Weighted clusters for the spin-1 Heisenberg model with single-ion anisotropy on the bilayer kagome lattice, J = (1, −1), Δ = 1, D = 4

Spins 1 sit on the infinite bilayer kagome lattice. Its 2D cell has six sites (A1 to A6), and A2(0,1) is A2 shifted by (0,1) cells. Each cell's 15 bonds form two symmetry classes:
class 1, J₁ = 1: A1–A2, A1–A2(0,1), A1–A3, A1–A3(−1,1), A2–A3, A2–A3(−1,0), A4–A5, A4–A5(−1,1), A4–A6, A4–A6(0,1), A5–A6, A5–A6(1,0) (in a layer, making separate nets)
class 2, J₂ = −1: A1–A4, A2–A6, A3–A5 (rungs, making dimers)
H = Σ J (SˣᵢSˣⱼ + SʸᵢSʸⱼ + Δ SᶻᵢSᶻⱼ) + D Σ (Sᶻᵢ)² counts each bond once, with Δ = 1, D = 4 and ħ = 1. Bound the ground-state energy per site, e.

Bounds are rounded outwards (lower ones down, upper ones up). Unless stated otherwise, gaps and percentages come from the printed numbers.

Let t₁, t₂ be the means of ⟨SˣSˣ + SʸSʸ⟩ over each class, z₁, z₂ those of ⟨SᶻSᶻ⟩ over each class and q that of ⟨(Sᶻ)²⟩ over the sites. Then e = 2t₁ − 0.5 t₂ + 2z₁ − 0.5 z₂ + 4q. One bond splits by its total Sᶻ, with levels −2, 1, −1, −1, 1, 1 in class 1; −1, 2, 1, 1, −1, −1 in class 2. (Sᶻ)² is 0 or 1. Term by term, e ≥ −2 × 2 − (1/2) × 1 = −4.5000.

Any state bounds e from above. These repeat a unit along the given cell vectors, perhaps with commuting or disjoint gates on top, so that interval arithmetic can evaluate them on the infinite lattice.
optimized unit | repeated by | e ≤
six unentangled spins | (1,0) (0,1) | −0.1666
two 9-site and one 6-site cluster | (2,−2) (1,1) | −0.3167
two 9-site and one 6-site cluster joined by seven 3-site gates | (2,−2) (1,1) | −0.4265

For Anderson's cluster bound, spread one cell's total couplings, 12 for t₁, −3 for t₂, 12 for z₁, −3 for z₂ and 24 for q, over the matching terms in a cluster, to make an operator W. Averaged over its symmetry copies, ⟨W⟩ = 6e in the ground state, so e ≥ λ/6 for its lowest eigenvalue λ. The weights can be tuned, and other terms added with weights that cancel over equivalent places, since neither changes that average. These are five of 19 clusters tried with tuned weights, each the best trade-off of bound and simplicity in its size range, except III, picked as a weaker contrast:
I, a class-1 triangle with one of its nine neighbours: A1, A2, A3, A6
II, A1 with four of its five neighbours: A1, A2, A3, A2(0,1), A4
III, a class-1 triangle with three of its nine neighbours: A1, A2, A3, A4, A5, A6
IV, A1 with its five neighbours and one further site: A1, A2, A3, A2(0,1), A3(−1,1), A4, A5(−1,1)
V, a class-1 triangle with six of its nine neighbours: A1, A2, A3, A4, A5, A1(1,−1), A3(−1,1), A2(1,0), A2(0,1)

The table has certified lower bounds on e, with the number of free weights in brackets. The gap is from a row's best bound to the best trial state's energy, relative to 3.0932, that state's depth below the infinite-temperature energy 8/3.
cluster | sites | bonds by class | equal weights | tuned weights | added pair terms | added three-site terms | gap | seconds
I | 4 | 3+1 | −0.9528 | −0.8441 (4) | −0.8149 (5) | −0.8070 (7) | 12% | 0.4
II | 5 | 4+1 | −1.0853 | −0.7643 (10) | −0.7375 (19) | −0.7236 (47) | 9.6% | 1
III | 6 | 6+3 | −0.7880 | none free | none free | none free | 12% | 0.3
IV | 7 | 7+2 | −0.9101 | −0.6722 (20) | −0.6234 (48) | −0.6109 (202)* | 6.0% | 49
V | 9 | 10+2 | −0.8753 | −0.6444 (14) | −0.6075 (34) | not run | 5.9% | 27
A * marks a search that stopped early. On V, tuned weights close 51% of the gap from −0.8753 and added pair terms 8.2%. The 5 sites of II beat the 6 of III by 0.0644.

Number the sites of II from 1 to 5. Each row's terms share its weight evenly.
for | terms | equal weight | mean in a ground state of that W | tuned weight
t₁ | 1–2 | 3 | −0.434 | 4.42
t₁ | 1–3 | 3 | −0.434 | 4.42
t₁ | 1–4 | 3 | −1.028 | 0
t₁ | 2–3 | 3 | −0.583 | 3.16
t₂ | 1–5 | −3 | 0.742 | −3
z₁ | 1–2 | 3 | −0.039 | −0.49
z₁ | 1–3 | 3 | −0.039 | −0.49
z₁ | 1–4 | 3 | −0.145 | 16.39
z₁ | 2–3 | 3 | −0.070 | −3.41
z₂ | 1–5 | −3 | −0.059 | −3
q | 1 | 4.8 | 0.283 | 19.22
q | 2 | 4.8 | 0.122 | 1.14
q | 3 | 4.8 | 0.122 | 1.14
q | 4 | 4.8 | 0.182 | 1.51
q | 5 | 4.8 | 0.093 | 0.99
Equal weights let t₁ be −1.028 on 1–4 but −0.434 on the equivalent 1–3. Tuning gives these two terms the weights 0 and 4.4, and both means become −0.455 in a mixture of the tuned W's lowest states. For total Sᶻ = 0, 1, 2, 3, 4, W's lowest levels are −4.5859, −4.5822, −3.9554, −2.6526, 0.1055, and no other sector goes below the least of them. With these rounded weights, interval Cholesky factorization proves W ≥ −4.5859, so e ≥ −0.7644. The table's −0.7643 comes from a separate certificate, with the weights tuned to seven decimals.

That optimum still tells apart operators that the lattice makes equivalent. Added terms equalize the sets (a), (b) and (c) in turn, each the best of up to four tried, using seven of the nine further free weights.
set | added terms | mean just before its turn | weight
(a) | (Sᶻ₁)²(Sᶻ₂)² | 0.046 | −4.58
(a) | (Sᶻ₁)²(Sᶻ₃)² | 0.046 | −4.58
(a) | (Sᶻ₁)²(Sᶻ₄)² | 0.047 | −2.97
(a) | (Sᶻ₂)²(Sᶻ₃)² | 0.069 | 12.13
(b) | SˣSˣ + SʸSʸ on 2–5 | −0.374 | 0.15
(b) | SˣSˣ + SʸSʸ on 3–5 | −0.374 | 0.14
(b) | SˣSˣ + SʸSʸ on 4–5 | −0.621 | −0.29
(c) | (Sᶻ₂)²(Sᶻ₅)² | 0.040 | −0.22
(c) | (Sᶻ₃)²(Sᶻ₅)² | 0.040 | −0.22
(c) | (Sᶻ₄)²(Sᶻ₅)² | 0.057 | 0.44
The 15 earlier weights are now 3.75, 3.76, 0.54, 3.95, −3, 0.38, 0.38, 10.27, 0.97, −3, 20.74, 1.23, 1.24, 0.93, −0.14. With this rounding, W ≥ −4.4274, so e ≥ −0.7379, a gain of 0.0265. With unrounded weights, the three steps bring 72%, 25% and 3% of the gain. The table's −0.7375 comes from a separate certificate, with all 19 free weights tuned to seven decimals.

The best lower bound is the table's entry for V with added pair terms, whose certificate isn't printed. So −0.6075 ≤ e ≤ −0.4265, which is 0.2599 to 0.4409 below the unentangled state's −0.1666.
uncertified mean | optimum of cluster V | best trial state | difference × coefficient in e
t₁ | −0.3915 | −0.3286 | 0.1258
t₂ | 0.5891 | 0.1692 | 0.2100
z₁ | −0.0237 | −0.0174 | 0.0126
z₂ | −0.0248 | −0.0060 | −0.0094
q | 0.1263 | 0.0868 | −0.1580
The last column adds up to 0.1810, which is cluster V's gap.

Retuning cluster IV, without added terms, at other values of D gives these bounds, beside some of its uncertified means:
D | e ≥ | q
1 | −1.4068 | 0.57
2 | −1.0290 | 0.25
3 | −0.8220 | 0.17
5 | −0.5612 | 0.10
6 | −0.4774 | 0.07
8 | −0.3620 | 0.05
Used as a trial state at another D, the original ground state has energy e + (q)(D − 4), which can't be below that row's bound. Since e ≤ −0.4265, D = 8 gives q ≥ (−0.3620 + 0.4265)/4 ≥ 0.016 and D = 2 gives q ≤ (−1.0290 + 0.4265)/(−2) ≤ 0.302.